9 repelling beads joined by 8 springs into a tree

Classical beads a to i move in a plane. Each of the springs ab, bc, bd, be, bf, bg, bh, bi has the energy r²/2, and each of the 36 pairs of beads adds 1/r², r being their distance. Springs can cross. Enclose the lowest energy E₀.

Bounds are rounded outwards (lower ones down, upper ones up) after allowing for numerical error, which can move even a round value, the best c is rounded down, and energies in other dimensions are rounded up. Unless stated otherwise, gaps come from the printed bounds.

For any w > 0, 1/r² ≥ m(w) − wr²/2 with m = √(2w), and equality at w = 2/r⁴. Giving each pair a weight w leaves Σ m(w) plus a quadratic form in the positions, with the matrix Ω = L − L(w), where L is the springs' graph Laplacian and L(w) that of the weights. So Ω ⪰ 0 proves E₀ ≥ Σ m(w).

Equal weights. The degrees are 1, 8, 1, 1, 1, 1, 1, 1, 1, and det(λ − L) = λ(λ − 1)⁷(λ − 9). Its lowest nonzero root, 1, must cover the eigenvalue 9w of L(w), so w = 0.1111 (rounded down) and E₀ ≥ 16.96.

Paths. There are 8, 28 pairs at graph distances D = 1, 2. Try w = c/D⁴. By Cauchy–Schwarz a pair's r² is at most D times the sum of r² along a shortest path, so it loads each spring there by c/D³, shared equally among such paths. The loads, divided by c, are
ab bc bd be bf bg bh bi: 1 + 7/8 = 1.875
Loads up to 1 keep Ω ⪰ 0, so c ≈ 0.5333. The unrounded c gives m ≈ 1.0328, 0.2582 and E₀ ≥ 15.49. Testing Ω directly allows c = 0.6666, for 17.31.

Free weights. E is convex in the Gram matrix of the beads, so its minimum in 8 dimensions is easy to find, and its unrounded distances give the best w, here rounded down.
pairs | D | r | w | m | r in 2D
ab bc bd be bf bg bh bi | 1 | 1.500 | 0.395 | 0.8888 | 1.44–1.82
ac ad ae af ag ah ai cd ce cf cg ch ci de df dg dh di ef eg eh ei fg fh fi gh gi hi | 2 | 2.268 | 0.0756 | 0.3888 | 1.29–3.63
Ω has the diagonal 0.076, 4.84, 0.076, 0.076, 0.076, 0.076, 0.076, 0.076, 0.076, and exact elimination finds only the positive pivots 0.08, 0.01, 0.0002, 0.0002, 0.0002, 0.0002, 0.0001, 0.0001. So E₀ ≥ 17.99. Weights of 14 digits (<0.01 s) give 17.99, and with the best of 150 descents in 2D,
17.99 ≤ E₀ ≤ 21.52.

Relative to the upper bound, the gap is 21% with equal weights, 28% with paths, 20% with the best c and 16% with free weights. The relaxed optimum spans 7 dimensions (numerically), with Σx² = 2.57, 2.57, 2.57, 2.57, 2.57, 2.57, 2.57 along its principal axes. The trial has Σx² = 10.8, 10.8. Of the gap, from unrounded values, under 0.1% is the quadratic form Ω, and the tangents lose over 99.9%, led by the rows of ac (92.1%) and ab (7.9%). The best energies found in 1D (36.01) and in 3D (18.91) obey the same bound.